Building the Kantorovich potential of three electrons on 13 sites of a triangular lattice

A finite lattice model has three electrons, at most one per site. Along two unit vectors at 60°, the sites are A (2,0), B (1,1), C (2,1), D (2,2), E (3,2), F (4,2), G (2,3), H (3,3), J (1,4), K (2,4), L (1,5), M (2,5), P (0,6):

   A
  B C
     D E F
      G H
     J K
      L M
     P

The screened pair energy 100 exp(−r/5)/r is rounded to w = 82, 41, 34, 22, 18, 14, 13, 11, 10, 9, 7, 7 at squared distances r² = 1, 3, 4, 7, 9, 12, 13, 16, 19, 21, 25, 28. The mean occupations are ρ = A 0.2, B 0.2, C 0.2, D 0.4, E 0.3, F 0.1, G 0.2, H 0.1, J 0.1, K 0.4, L 0.4, M 0.1, P 0.3. A plan is a mixture of configurations (lists of occupied sites) with these means, and V is the least mean repulsion of any plan. No quantum state with these occupations has less.

The pair energies are
   B  C  D  E  F  G  H  J  K  L  M  P
A 82 82 34 22 14 18 13 13 11  9  7  7
B    82 41 22 13 22 14 18 13 11  9  9
C       82 41 22 34 22 22 18 13 11 10
D          82 34 82 41 41 34 22 18 14
E             82 82 82 34 41 22 22 13
F                41 82 22 34 18 22 11
G                   82 82 82 41 34 22
H                      41 82 34 41 18
J                         82 82 41 41
K                            82 82 34
L                               82 82
M                                  41

Given any potential u on the sites, call a configuration's repulsion minus its sum of u its net energy. If c is the lowest of the 286 net energies, averaging gives V ≥ c + Σ u_i ρ_i. Start from the Hartree potential Σ_{j≠i} w_ij ρ_j, rounded: u = A 71, B 78, C 108, D 112, E 117, F 93, G 152, H 135, J 142, K 122, L 109, M 114, P 77. The lowest is CHJ, with c = 85 − 108 − 135 − 142 = −300, so V ≥ −300 + 325.6 = 25.6.

If every lowest configuration has at most k electrons in a set S, but ρ(S) > k, raising u on S by δ gains δ(ρ(S) − k), until a fuller configuration ties. Each step scans many sets for an S with a large gain. It lists the configurations that are lowest, then one that ties with them soonest and its present net energy.
1. S = ABDEFKLP has ρ = 2.3 but gets none from CHJ. BEL has 3 there, at 55 − 78 − 117 − 109 = −249, so δ = 51/3 = 17. Now u = (88, 95, 108, 129, 134, 110, 152, 135, 142, 139, 126, 114, 94), c = −300, V ≥ 64.7.
2. S = DK has ρ = 0.8 but gets none from BEL, CHJ, CHL. DHL has 1 there, at 97 − 129 − 135 − 126 = −293, so δ = 7. Now u = (88, 95, 108, 136, 134, 110, 152, 135, 142, 146, 126, 114, 94), c = −300, V ≥ 70.3.
3. S = ACDEMP has ρ = 1.5 but gets 1 from BEL, CHJ, CHL, DHL. AEJ has 2 there, at 69 − 88 − 134 − 142 = −295, so δ = 5. Now u = (93, 95, 113, 141, 139, 110, 152, 135, 142, 146, 126, 119, 99), c = −305, V ≥ 72.8.
4. S = FK has ρ = 0.5 but gets none from AEJ, AEL, AGM, BEL, CGM, CHJ, CHL, DHL. AEK has 1 there, at 74 − 93 − 139 − 146 = −304, so δ = 1. Now u = (93, 95, 113, 141, 139, 111, 152, 135, 142, 147, 126, 119, 99), c = −305, V ≥ 73.3.
5. S = GJKL has ρ = 1.1 but gets 1 from AEJ, AEK, AEL, AGM, BEK, BEL, CGM, CHJ, CHL, DHL, DKP. AGL has 2 there, at 68 − 93 − 152 − 126 = −303, so δ = 2. Now u = (93, 95, 113, 141, 139, 111, 154, 135, 144, 149, 128, 119, 99), c = −307, V ≥ 73.5.
6. S = F has ρ = 0.1 but gets none from AEJ, AEK, AEL, AGL, AGM, BEK, BEL, CGL, CGM, CHJ, CHL, DHL, DKP. DFL has 1 there, at 74 − 141 − 111 − 128 = −306, so δ = 1. Now u = (93, 95, 113, 141, 139, 112, 154, 135, 144, 149, 128, 119, 99), c = −307, V ≥ 73.6.

The lowest configurations can now be mixed into ρ, and such a plan attains the bound:
probability | configuration | repulsion | sum of u
0.3 | DKP | 34 + 14 + 34 = 82 | 389
0.2 | BEL | 22 + 11 + 22 = 55 | 362
0.1 | AEK | 22 + 11 + 41 = 74 | 381
0.1 | AGL | 18 + 9 + 41 = 68 | 375
0.1 | CGM | 34 + 11 + 34 = 79 | 386
0.1 | CHJ | 22 + 22 + 41 = 85 | 392
0.1 | DFL | 34 + 22 + 18 = 74 | 381
Hence V = 0.3·82 + 0.2·55 + 0.1·74 + 0.1·68 + 0.1·79 + 0.1·85 + 0.1·74 = 73.6, which is 89.27 below the mean field, Σ_{i<j} w_ij ρ_i ρ_j = 162.87. Relative to that 89.27, the gap was 54% initially, 10% after step 1, 0.90% after step 3 and 0.11% after step 5.